A Delsarte–Yudin test of the axes through the matrices of AGL(1, 8) as a ground state of 1/r⁴ on ℝP⁴⁸

N = 56 undirected axes in ℝ⁴⁹ act as classical particles. Two at an angle θ have the distance r = sin θ. The energy E sums 1/r⁴ over all 1540 pairs, and E₀ is its minimum. The candidate is the axes through the maps z ↦ az + b of GF(8), a ≠ 0, as orthogonal 7×7 matrices on the vectors of zero sum, scaled to unit Frobenius norm.

Bounds are rounded outwards (lower ones down, upper ones up). Unlike other decimals, differences from a bound (also as percentages) use its printed value.

If g⁻¹g′ fixes j points, the inner product of g and g′ is (j − 1)/7. Besides the identity, the group has 7 elements with j = 0, 48 elements with j = 1. For axes these inner products are squared.

With t = cos²θ, a pair has f(t) = 1/(1 − t)². The zonal polynomials of ℝP⁴⁸ are P₁ = (49t − 1)/48, P₂ = (901t² − 102t + 1)/800, P₃ = (11077t³ − 2915t² + 159t − 1)/8320, … Decimals are calculated from unrounded values, and then rounded.
t | partners n | f | P₁ | P₂ | P₃
0 | 48 | 1 | −1/48 | 1/800 | −1/8320
1/49 | 7 | 2401/2304 | 0 | −53/60025 | 1034/7647185
So E/N = ½ Σ n f = 127399/4608. The candidate's structure factors S_k = 1 + Σ n P_k are S₁ = 0, S₂ = 18073/17150, S₃ = 0.99518, so it's a 1-design. Any configuration's S_k are sums of squares, and for h = Σ c_k P_k,
2E/N = 56c₀ − h(1) + Σ n (f − h) + Σ_(k≥1) c_k S_k.
A bound needs h ≤ f and c₁, c₂, … ≥ 0.

Interpolating f at its own 0, 1/49, 1/49 gives Newton coefficients 1, 4753/2304, 175273/55296, and h = 122743/117504 + (140977/61056) P₁ + 2.8144044 P₂. It proves E₀/N ≥ 26.164, and misses the candidate by (c₂S₂)/2 ≈ 1.48.

With S₁ = 0 the 55 partners have the mean t = 1/385, so Jensen's inequality suggests a tangent there. At t = 1/385, f = 148225/147456 and f′ = 2.0156657, so the tangent is h = 614075/589824 + 1.9745297 P₁. The slack f − h = (148225/28311552)(t − 1/385)²(577 − 385t)/(1 − t)² is nonnegative on [0, 1). Hence E₀/N ≥ (56c₀ − h(1))/2 = (56 × 614075/589824 − 148225/49152)/2, and
27.64341 ≤ E₀/N ≤ 27.64736.

These bounds differ by 0.00395, which is 0.36% of the 1.09 saved over random positions. Of the slack, 12.4% comes from t = 0 and 87.6% from t = 1/49. The candidate is not a ground state: numerical descent reaches a verified E/N ≤ 27.64387, which is below the candidate's E/N by 0.00348, or 88% of the gap. So 27.64341 ≤ E₀/N ≤ 27.64387.